Ground state of 20 particles with the Yukawa repulsion exp(−2r)/r on a sphere under gravity

20 identical classical particles lie on the sphere ρ² + z² = 1, each with the energy U = 10(1 + z) (ρ is the distance from the z axis). Each of the 190 pairs adds v = exp(−2r)/r, with r the straight-line distance. Enclose the lowest energy E₀ over all configurations.

Bounds are rounded outwards (lower ones down, upper ones up). Gaps come from the printed bounds, and shares of the gap are rounded so that they add up.

The tangent in r² at r = 1.45 gives v ≥ 0.11194 − 0.035195r² (rounded outwards). All points lie in a ball of squared radius 1, so Σ_pairs r² ≤ 400, while U ≥ 0, and E₀ ≥ 7.

The best of 600 numerical descents (point group Cs), with its particles grouped by place on the meridian, and with distances and energies from the unrounded positions:
particles | ρ | z | azimuths φ (°) | nearest r | ΣU | Σv within
8 | 0.86 to 0.87 | −0.51 to −0.49 | 0 38 79 118 183 222 262 301 | 0.46 to 0.48 | 39.669 | 4.538
2 | 0.73 to 0.78 | −0.69 to −0.62 | 150 330 | 0.459 | 6.908 | 0.032
6 | 0.57 to 0.59 | −0.82 to −0.81 | 14 59 105 196 242 287 | 0.417 | 10.967 | 5.342
2 | 0.34 to 0.42 | −0.94 to −0.91 | 150 330 | 0.417 | 1.547 | 0.281
2 | 0.207 | −0.978 | 69 232 | 0.41 | 0.434 | 1.073
Pairs between rows add 4.151 (1 with 2), 12.914 (1 with 3), 2.645 (1 with 4), 2.399 (1 with 5), 3.257 (2 with 3), 1.908 (2 with 4), 0.869 (2 with 5), 6.287 (3 with 4), 6.984 (3 with 5), 3.801 (4 with 5). The total, verified and rounded up, gives E₀ ≤ 116.01.

Let K(x, x′) = Σ_m K_m(s, s′) cos m(φ − φ′), s being the place on the meridian. If each K_m is a positive semidefinite form in a few functions of s, then Σ_ij K, with i = j included, is a sum of squares. Subtracting it and sharing the one-body terms among the pairs gives E₀ ≥ 190 min [v − 2K(x, x′) + W(x) + W(x′)] with W = [U − K(x, x)]/19. With functions adapted to the trial configuration above, a semidefinite program picks K at sampled positions, and the minimum is then bounded rigorously on small cells that cover all positions. Its dual, the relaxed optimum, is a pair distribution that no configuration need have. The table gives its (uncertified) particle count and mean z in zones cut midway between the rows above. Gaps are relative to 20a|v′(a)| = 35.6, with a = 0.439 the median nearest distance.
functions for m = 0, 1, … | relaxed optimum | lower bound | gap | seconds
5 3 1 | 2.75 at −0.48, 4.22 at −0.66, 8.46 at −0.8, 3.8 at −0.91, 0.77 at −0.99 | 94.5 | 60% | 7.3
6 4 3 2 | 0.32 at −0.18, 13.03 at −0.65, 0.35 at −0.82, 5.37 at −0.92, 0.93 at −0.98 | 105.2 | 30% | 7.9
8 6 5 4 3 2 | 4.69 at −0.52, 6.48 at −0.62, 4.01 at −0.84, 3.27 at −0.92, 1.55 at −0.98 | 112.44 | 10% | 9.8
11 9 8 7 6 5 3 2 1 | 8.82 at −0.52, 0.65 at −0.65, 6.71 at −0.81, 1.22 at −0.92, 2.6 at −0.97 | 115.42 | 1.7% | 17
13 12 11 10 9 8 7 6 5 4 2 2 | 8.71 at −0.52, 0.89 at −0.61, 6.87 at −0.82, 0.54 at −0.89, 2.99 at −0.97 | 115.61 | 1.1% | 43

A harmonic costs nothing on a thin ring where its own sum vanishes. On the trial's largest row, the unrounded angles give Σ_ij cos m(φ − φ′) = 0.03, 1.4, 0.03, 2.76, 0.01, 3.37, 0.02, 25.64, 4.07, 37.3, 0.31 for m = 1 to 11. Of the best kernel's gap of 0.40 (with shares from unrounded values), 4% is the trial's Σ_ij K. Passing from sampled positions to whole cells loses 65%, and the rest is pairs above the minimum.

The number n of particles with z > cos(29π/32) ≈ −0.957 is 18 in the trial and 17.01 in the best kernel's relaxed optimum. Once n is fixed, pairs with two, one or no particles there can have separate minima. For n = 18 a new kernel gives 153 × 0.60942 + 36 × 0.60885 + 1 × 0.60818 ≥ 115.76. One more kernel is made for n = 0 to 17 together and one for n = 19 to 20 together (97 s in all), and each n takes the best bound from any kernel, the earlier ones included:
n | E, at least
0 | 115.89
1 | 115.87
2 | 115.86
3 | 115.84
4 | 115.83
5 | 115.82
6 | 115.80
7 to 8 | 115.79
9 | 115.78
10 to 11 | 115.77
12 to 18 | 115.76
19 | 115.77
20 | 115.79
No value of n is ruled out. In all, 115.76 ≤ E₀ ≤ 116.01, a gap of 0.70% against the tangent's 306%.